Casimir bounds for spins 3/2 on a six-armed star

All 7 sites have spin s = 3/2. H = Σ J Sᵢ·Sⱼ over 6 bonds:
J = 1 on 1–2, 1–3, 1–4, 1–5, 1–6, 1–7
Bound E₀, the lowest of its 16,384 energies, by splitting H into solvable pieces.

Bounds are rounded outwards (lower ones down, upper ones up). Gaps come from the printed bounds.

If H is a sum of pieces, E₀ is at least the sum of their lowest eigenvalues. S(A) sums the spins on the sites A, so S(A)² = Σ s(s+1) + 2Σ Sᵢ·Sⱼ. Two such spins of sizes a and b, coupled to c (written a ⊗ b → c), have S(A)·S(B) = [c(c+1) − a(a+1) − b(b+1)]/2.

Minimizing each bond, E₀ ≥ −6×(3/2)×(3/2 + 1) = −22.5. That would need S₁·S(2…7) = −6×3.75 = −22.5, below its minimum −15.

A star is a site with some of its neighbours. A linear program shares the couplings among stars:
  S₁·S(2…7) ≥ −(3/2)×(9 + 1) = −15
So E₀ ≥ −15.

Any state's mean energy bounds E₀ from above. A collinear state with 2…7 down satisfies every bond and gives −6×2.25 = −13.5. In a coupled state Sᵢ acts as gᵢS(A) (projection theorem), with g = 1 at first. Joining A to B adds the energy K times the product S(A)·S(B), where K = Σ J gᵢgⱼ over the bonds between them:
  Align S(2…7) to 9: g = 1/6.
  S₁ with S(2…7), 3/2 ⊗ 9 → 15/2: product (63.75 − 3.75 − 90)/2 = −15, K = 6×1×(1/6) = 1, energy −15.
So E₀ ≤ −15, with S = 15/2.

method | certified E₀ | relative gap to −15.000
6 bonds | ≥ −22.500 | 50%
+ 57 stars | ≥ −15.000 | 0
SDP, ⟨O†O⟩ ≥ 0 for O linear in the spins (2 moments, <0.1 s) | ≥ −22.501 | 50%
SDP, O quadratic (9 moments, <0.1 s) | ≥ −15.00001 | <0.001%
collinear | ≤ −13.500 | 10%
coupled | ≤ −15.000 | 0

The bounds meet: E₀ = −15 exactly, and the coupled state minimizes every piece of the last split at once.